Frustrating spins 1 on a polyhedron of 12 triangles and 1 quadrilateral

All 9 sites have spin s = 1. H = Σ J Sᵢ·Sⱼ over 20 bonds:
J = 1 on 1–5, 1–6, 2–4, 2–6, 3–4, 3–5, 4–7, 4–8, 5–8, 5–9, 6–7, 6–9
J = x on 1–2, 1–3, 2–3, 4–5, 5–6, 7–8, 7–9, 8–9
As x rises from 0, bound the first point x* at which the ground state's total spin changes.

Bounds are rounded outwards (lower ones down, upper ones up), and the intercepts and slopes of the states' lines are rounded up. Percentages come from the printed bounds.

Write H = A + xB. For x ≤ 0, Lieb–Mattis applies to the sublattices {1,2,3,7,8,9} and {4,5,6}, of spins 6×1 = 6 and 3×1 = 3, so S = 3. Let E be the lowest energy with S = 3, and F that of the other 9 sectors. Certified diagonalization (0.6 s) gives, at x = 0:
S | multiplets | energy ≥ | slope ⟨B⟩ ≤
0 | 232 | −9.964 | −1.237
1 | 603 | −11.441 | 1.382
2 | 750 | −13.085 | 4.130
3 | 672 | −14.748 | 7.405
4 | 468 | −11.931 | 7.504
5 | 258 | −8.426 | 7.639
6 | 111 | −4.261 | 7.757
The 3 sectors left out have energy ≥ 0.548.

Split B into solvable pieces, with S(…) summing spins:
  0.5 S(1,2,3)² ≥ 0; likewise S(7,8,9)²
  S₅·S(4,6) ≥ −1×(2 + 1) = −3
Subtract the squares' s(s+1) terms, 3×2 = 6. So B ≥ −3 − 6 = −9. By Weyl, F ≥ −13.085 − 9x while E's state at x = 0 gives E ≤ −14.747 + 7.405x, so x* ≥ 1.662/16.405 ≥ 0.101.

E and F are concave, so they lie above their chords and below their states' lines ⟨A⟩ + x⟨B⟩. The spin holds while one of E's lines is under F's chords, and has changed once one of F's lines is under E's chords. A coarse scan first finds the spin changed at x = 0.5, so start there.
x = 0.5: E ≥ −11.27 with line −14.336 + 6.135x, and F ≥ −11.425 (S = 0) with line −9.063 − 4.722x.
  −14.336 + 6.135x minus F's chord is −1.251 at 0 and 0.1565 at 0.5, so x* ≥ 0.5×1.251/1.4075 ≥ 0.444.
  −9.063 − 4.722x minus E's chord is 5.685 at 0 and −0.154 at 0.5, so x* ≤ 0.5×5.685/5.839 ≤ 0.487.
x = 0.47: E ≥ −11.457 with line −14.419 + 6.307x, and F ≥ −11.422 (S = 2) with line −12.598 + 2.504x.
  [0, 0.47] is safe: at worst, at 0.47, −11.454 < −11.422.
  −14.419 + 6.307x minus F's chord is −0.03271 at 0.47 and 0.1595 at 0.5, so x* ≥ 0.47 + 0.03×0.03271/0.19221 ≥ 0.4751.
  −12.598 + 2.504x minus E's chord is 0.03588 at 0.47 and −0.076 at 0.5, so x* ≤ 0.47 + 0.03×0.03588/0.11188 ≤ 0.4797.
x = 0.482: E ≥ −11.3808 with line −14.3888 + 6.2409x, and F ≥ −11.3922 (S = 2) with line −12.5518 + 2.406x.
  −14.3888 + 6.2409x minus F's chord is −0.033577 at 0.47 and 0.0115138 at 0.482, so x* ≥ 0.47 + 0.012×0.033577/0.0450908 ≥ 0.4789.
  −12.5518 + 2.406x minus E's chord is 0.03602 at 0.47 and −0.011308 at 0.482, so x* ≤ 0.47 + 0.012×0.03602/0.047328 ≤ 0.4792.

So 0.4789 ≤ x* ≤ 0.4792. The width is 0.063% of the lower end, and Weyl's bound reached 21% of that end. To first order in x, S = 2 would cross at (−13.085 + 14.748)/(7.405 − 4.13) ≈ 0.508. Classical spins start to cant near 0.423. Further diagonalization finds a ground state with S = 2 at x = 0.481; S = 0 at x = 0.5, 1, 1.5 and 2; S = 1 at x = 3, 5 and 10.